Flux 0 or π in the extended Hubbard model on a chain with triangles, pentagons and three sites per cell

Spin-½ electrons move on an infinite one-dimensional lattice with sites A, B and C in each cell. Each cell's bonds, with the far end's cell offset in brackets, are of four types:
  α: A–B, A–B(1)
  β: B–C
  γ: A–A(1)
  δ: C–C(1)
Coordination numbers are 4 for A, and 3 for B and C.

  H = Σ_bonds [−t T_ij + V n_i n_j] + Σ_sites U d_i,

with T_ij = Σ_σ (c†_iσ c_jσ + h.c.), n_i = n_i↑ + n_i↓ and d_i = n_i↑ n_i↓. Here t = 1, V = 0.5 and U = 2. In a second model t has the opposite sign on A–A(1), in every cell. Which has the lower ground-state energy per site e, at n = 1/3, 2/3, 1, 4/3 and 5/3 electrons per site?

Bounds are rounded outwards (lower ones down, upper ones up). Gaps come from the printed numbers.

Only the product of signs around a ring matters. The mean diagonal element of the k-th power of the matrix −t_ij sums closed walks of k steps. For k = 2 to 5 it is 10/3, −2, 58/3 and −30 in the first model, and 10/3, 2, 58/3 and 70/3 in the second, so rings of three sites tell them apart.

Lower bounds come from Anderson's argument. In a symmetry-averaged state equivalent terms have equal means, so one cell of H − μ Σ n_i has the same mean as any cluster operator h with the same total coefficient for each type of term. That mean is at least the lowest level of h over all particle numbers, or the sum of these if several clusters share h. In the second model the symmetries may change signs of c, so within a type a hopping on a reversed bond counts with a minus sign. The coefficients are optimized on the sites A0 A1 B1 C1 (I) and C0 B1 C1 C2 (II), and then on A0 B0 C0 A1 B1 C1 B2 C2, there with T_ij and S_i·S_j allowed on further pairs (S_i the spin at i), in 8 s a point. Sites are named by position, so B1 is site B of cell 1. Upper bounds are from matrix-product states of bond dimension up to 56. The gap between the two is given relative to the energy that the upper bound gains over uncorrelated sites, filled at random so as to minimize just the on-site terms.

For the first model at n = 1, with sites numbered from 1 as listed, the coefficients on four sites, at μ = 3.16, round to
  h on I = −2(T_13 + T_23)/2 − 0.27 T_34 − T_12 + 2(d_1 + d_2)/2 + 1.98 d_3 + 0.38 d_4 + (n_1 n_3 + n_2 n_3)/2 + 0.56 n_3 n_4 + 0.5 n_1 n_2 − 3.16(n_1 + n_2)/2 − 3.22 n_3 − 0.65 n_4.
  h on II = −0.73 T_23 − (T_13 + T_34)/2 + 0.02 d_2 + 0.06(d_1 + d_4)/2 + 1.56 d_3 − 0.06 n_2 n_3 + 0.5(n_1 n_3 + n_3 n_4)/2 + 0.06 n_2 − 0.64(n_1 + n_4)/2 − 1.87 n_3.
With 0, 1, 2, … electrons the lowest levels are about 0.00, −4.36, −7.75, −8.044, −8.039, −7.30, −6.16, −4.23, −1.46 on I; 0.00, −2.34, −3.782, −3.787, −3.790, −3.791, −3.794, −2.88, −1.50 on II. The proved minima give e ≥ [−8.0442 − 3.7943 + 3.16 × 3]/3 ≥ −0.787. A separate certificate, not shown, has less rounded coefficients, and its own minima over all particle numbers give −0.784.

For the second, the coefficients on four sites, at μ = 1.97, round to
  h on I = −2(T_13 + T_23)/2 − 0.19 T_34 + T_12 + 2(d_1 + d_2)/2 + 1.89 d_3 + 0.32 d_4 + (n_1 n_3 + n_2 n_3)/2 + 0.54 n_3 n_4 + 0.5 n_1 n_2 − 1.97(n_1 + n_2)/2 − 1.97 n_3 − 0.83 n_4.
  h on II = −0.81 T_23 − (T_13 + T_34)/2 + 0.11 d_2 + 0.05(d_1 + d_4)/2 + 1.63 d_3 − 0.04 n_2 n_3 + 0.5(n_1 n_3 + n_3 n_4)/2 − 0.44(n_1 + n_4)/2 − 0.7 n_3.
The levels are about 0.00, −2.72, −4.21, −5.16, −5.526, −5.534, −5.19, −1.60, 2.83 on I; 0.00, −1.52, −2.528, −2.524, −2.526, −2.528, −2.505, −1.02, 1.35 on II. The proved minima give e ≥ [−5.5337 − 2.5283 + 1.97 × 3]/3 ≥ −0.718. A separate certificate with less rounded coefficients gives −0.715.

The table's other lower bounds, including all those on 8 sites, come from separate certificates that are not shown. Unless stated otherwise, what follows uses the better lower bound in each row.
n | model | lower bound, 4 sites | lower bound, 8 sites | upper bound | uncorrelated sites | gap
1/3 | first | −1.060 | −0.960 | −0.821 | 0.093 | 15%
1/3 | second | −0.745 | −0.715 | −0.631 | 0.093 | 12%
2/3 | first | −1.475 | −1.161 | −0.944 | 0.370 | 17%
2/3 | second | −1.020 | −0.902 | −0.831 | 0.370 | 5.9%
1 | first | −0.784 | −0.636 | −0.456 | 0.833 | 14%
1 | second | −0.715 | −0.482 | −0.291 | 0.833 | 17%
4/3 | first | 0.671 | 0.784 | 0.967 | 2.148 | 15%
4/3 | second | 0.290 | 0.538 | 0.696 | 2.148 | 11%
5/3 | first | 2.771 | 2.805 | 2.903 | 3.648 | 13%
5/3 | second | 2.438 | 2.529 | 2.697 | 3.648 | 18%

The second energy minus the first lies, at
  n = 1/3: between −0.715 + 0.821 = 0.106 and −0.631 + 0.960 = 0.329, so the first model is lower.
  n = 2/3: between −0.902 + 0.944 = 0.042 and −0.831 + 1.161 = 0.33, so the first model is lower.
  n = 1: between −0.482 + 0.456 = −0.026 and −0.291 + 0.636 = 0.345, so these bounds do not decide. The trial energies differ by 0.165.
  n = 4/3: between 0.538 − 0.967 = −0.429 and 0.696 − 0.784 = −0.088, so the second model is lower.
  n = 5/3: between 2.529 − 2.903 = −0.374 and 2.697 − 2.805 = −0.108, so the second model is lower.
The 4-site bounds already decide n = 1/3 and 5/3. By continuity the two energies cross between n = 2/3 and 4/3.